Ground-state energy of soft matter on a line with the soft-core repulsion 1/(1 + (r/2.15)¹²)

Identical classical particles lie on a line at mean density 1, with the pair energy v(r) = 1/(1 + (r/2.15)¹²). They may coincide. Bound e₀, the infimum of the energy per particle e over all periodic configurations, with any cell and any number of particles in it.

Bounds are rounded outwards (lower ones down, upper ones up). Unless stated otherwise, gaps come from the printed bounds.

Poisson summation gives, for any smooth and rapidly falling radial h,
e = [ĥ(0) − h(0)]/2 + ½ Σ n (v − h)(r) + ½ Σ m ĥ(k),
where n is the mean number of partners at distance r, m ≥ 0 is the Bragg intensity at |k| > 0 (1 for each reciprocal vector of a lattice), and transforms use exp(−2πik·x). The first term is Cohn and Kumar's bound if h ≤ v and ĥ ≥ 0. Numerically v̂(0) = 4.350, and v̂ dips to −0.75 at k = 0.33, so h = v isn't allowed. The evenly spaced crystal has its first Bragg shell at 1.000, and putting that at the dip would take (1.000/0.33) = 3.0 particles per site.

The best trial crystal from a wider scan, and four of its rivals, with each pair on a site costing v(0) = 1. Both v and e use the unrounded r, and e covers all shells, with the tail bounded.
crystal | per site | first three r (n) on other sites | v(r) | e, at most
evenly spaced | 3 | 3 (6), 6 (6), 9 (6) | 0.0180, 4.48×10⁻⁶, 3.5×10⁻⁸ | 1.0541
evenly spaced | 4 | 4 (8), 8 (8), 12 (8) | 0.000581, 1.42×10⁻⁷, 1.1×10⁻⁹ | 1.503
evenly spaced | 1 | 1 (2), 2 (2), 3 (2) | 1.00, 0.704, 0.0180 | 1.723
evenly spaced | 2 | 2 (4), 4 (4), 6 (4) | 0.704, 0.000581, 4.48×10⁻⁶ | 1.910
evenly spaced | 5 | 5 (10), 10 (10), 15 (10) | 4.00×10⁻⁵, 9.8×10⁻⁹, 7.5×10⁻¹¹ | 2.001
Thick alternating slabs of two crystals do better: evenly spaced with 3 per site (volume 0.95 per particle, e ≤ 1.0986) and evenly spaced with 2 per site (volume 1.33 per particle, e ≤ 0.6444). The lever rule gives them 33/38 and 5/38 of the particles, so e₀ ≤ 1.0389.

A certificate of degree 3. With x = 0.12πr² and y = πk²/0.12, the transform takes x, x², x³ times e⁻ˣ to 0.5 − y, 0.75 − 3y + y², 1.875 − 11.25y + 7.5y² − y³ times 0.12^(−1/2) e⁻ʸ. So
h = (0.9995 + 0.1656x + 0.1218x² − 0.06935x³) e⁻ˣ has
ĥ = 0.12^(−1/2) (1.04361875 + 0.2491875y − 0.398325y² + 0.06935y³) e⁻ʸ.
Interval arithmetic proves h ≤ v and ĥ ≥ 0. It's nearly tight at r = 0 (v = 1.000, h = 0.9995), r = 2.76 (v = 0.04755, h = 0.04738) and k = 0.37 (ĥ = 0.0010). With ĥ(0) = 3.0127 it gives e₀ ≥ 1.006.

Higher degrees, verified in the same way, with the best of five widths. Gaps are relative to the upper bound. The shells (uncertified) are the first with a weight over 0.001 in the relaxed optimum, the cheapest n, m ≥ 0 that obey Poisson's formula to that degree. No configuration need have them.
degree | x/πr² | r (n) | k (m) | lower bound | gap | seconds (for that width)
3 | 0.12 | 0 (1.75), 2.755 (5.56) | 0.365 (2.03) | 1.0083 | 2.9% | 0.04
7 | 0.12 | 0 (1.76), 2.758 (5.52), 5.515 (5.52) | 0.363 (2), 0.725 (2) | 1.0112 | 2.7% | 0.06
15 | 0.2 | 0 (1.76), 2.758 (5.52), 5.516 (5.52) | 0.363 (2), 0.725 (2) | 1.0112 | 2.7% | 0.1
Degrees 27 and 41 gave no better verified bound. So 1.0112 ≤ e₀ ≤ 1.0389.

The gap, from unrounded values, shell by shell in the best trial state (within a slab, m is multiplied by its density):
crystal, per site | shell | n or m | share of gap
evenly spaced, 3 | r = 0 | 2 | under 0.1%
evenly spaced, 3 | r = 2.85 | 6 | 5.3%
evenly spaced, 3 | k = 0.351 | 2.11 | 1.1%
evenly spaced, 3 | k = 0.702 | 2.11 | 16.2%
evenly spaced, 2 | r = 0 | 1 | under 0.1%
evenly spaced, 2 | r = 2.66 | 4 | 1.6%
evenly spaced, 2 | k = 0.376 | 1.5 | under 0.1%
evenly spaced, 2 | k = 0.752 | 1.5 | 1.8%
The density difference between the slabs, which is intensity near k = 0, supplies 71.7%. Farther shells supply 2.3%.

The last h also proves e₀ ≥ 1.5112ρ − 0.5 at every density ρ. If no two particles are closer than r₀, h ≤ v is only needed beyond it, and degree 41 gives e ≥ 1.0130 for r₀ = 0.05, e ≥ 1.0182 for r₀ = 0.1 and e ≥ 1.0547 for r₀ = 0.2. So no configuration that keeps all particles 0.2 apart can reach e₀.

The relaxed optimum ignores that particles are indivisible. Its shells, unrounded, give the count X in a random interval of length 5.5 the variance 0.043, but an integer with that mean has at least 0.25. Averaging (X − 5)(X − 6) ≥ 0 gives Yamada's condition Σ n γ(r) ≥ 25, where γ is the overlap of two such windows, which ends at r = 5.5. So h + λγ ≤ v adds 12.5λ to the bound. With λ ≈ 0.021 and a new h of degree 15, 1.0124 ≤ e₀ ≤ 1.0389, which closes 4.3% of the gap. The first shells move to r (n) = 0 (1.77), 2.771 (5.49), 3.212 (0.063), 5.415 (1.39).